A semiclassical series with a proved remainder for a deep well in two dimensions

(a) A particle in two dimensions has H = −∇² + V with V = g²F² and F = r⁵ + r³ + r (ħ²/2m = 1). E₀ is its lowest energy with angular momentum ℓ = 3. Enclose E₀ for every g > 0.
(b) As in (a), with F = r⁵ + r³ + 2r.
(c) As in (a), with F = r⁵ + r³ + 3r.

(a) Writing ψ = r³e^(3iθ)f(r) makes f a radial function in 8 dimensions, with ∇²f = f″ + 7f′/r and weight r⁷.

If exp(−∫W) decays, E₀ lies between the extremes of the local energy U = V + div W − W², where div W = W′ + 7W/r. With W = gF + W₁, U = g(div F − 2FW₁) + A, where A = div W₁ − W₁². F grows while the corrections stay bounded, so the decay is assured.

Here div F = 12r⁴ + 10r² + 8, which is 8 where F = 0. W₁ = r(6r² + 5)/((r² + r + 1)(r² − r + 1)) makes the bracket equal to that everywhere, and A = (8r⁴ + 65r² + 40)/((r² + r + 1)²(r² − r + 1)²). Now
  (r² − r + 1)²(r² + r + 1)²A = 8r⁴ + 65r² + 40 ≥ 0
  (r² − r + 1)²(r² + r + 1)²(40 − A) = 40r⁸ + 80r⁶ + 112r⁴ + 15r² ≥ 0
so 8g ≤ E₀ ≤ 8g + 40.

At three couplings, the last bounds on E₀ and their gap as a share of the energy itself are
g | lower | upper | numerical (uncertified) | gap
8 | 64.0 | 104.0 | 96.7 | 41%
32 | 256 | 296 | 294 | 14%
128 | 1024 | 1064 | 1063 | 3.8%

(b) Here div F = 12r⁴ + 10r² + 16, which is 16 where F = 0. W₁ = r(6r² + 5)/(r⁴ + r² + 2) makes the bracket equal to that everywhere, and A = (8r⁴ + 125r² + 80)/(r⁴ + r² + 2)². Now
  (r⁴ + r² + 2)²A = 8r⁴ + 125r² + 80 ≥ 0
  (r⁴ + r² + 2)²(21 − A) = 21r⁸ + 42r⁶ + 97r⁴ − 41r² + 4 = 21(r⁴ + r² − 1/5)² + (422/5)(r² − 163/844)² + 507/42200 ≥ 0
so 16g ≤ E₀ ≤ 16g + 21.

At three couplings, the last bounds on E₀ and their gap as a share of the energy itself are
g | lower | upper | numerical (uncertified) | gap
2 | 32.0 | 53.0 | 51.0 | 41%
8 | 128.0 | 149.0 | 148.8 | 14%
32 | 512.0 | 533.0 | 532.5 | 3.9%

(c) Here div F = 12r⁴ + 10r² + 24, which is 24 where F = 0. W₁ = r(6r² + 5)/(r⁴ + r² + 3) makes the bracket equal to that everywhere, and A = (8r⁴ + 185r² + 120)/(r⁴ + r² + 3)². Now
  (r⁴ + r² + 3)²A = 8r⁴ + 185r² + 120 ≥ 0
  (r⁴ + r² + 3)²(16 − A) = 16r⁸ + 32r⁶ + 104r⁴ − 89r² + 24 = 16r⁴(r² + 1)² + 88(r² − 89/176)² + 527/352 ≥ 0
so 24g ≤ E₀ ≤ 24g + 16.

At three couplings, the last bounds on E₀ and their gap as a share of the energy itself are
g | lower | upper | numerical (uncertified) | gap
1 | 24.0 | 40.0 | 38.4 | 42%
4 | 96.0 | 112.0 | 111.0 | 14%
16 | 384.0 | 400.0 | 398.1 | 4.0%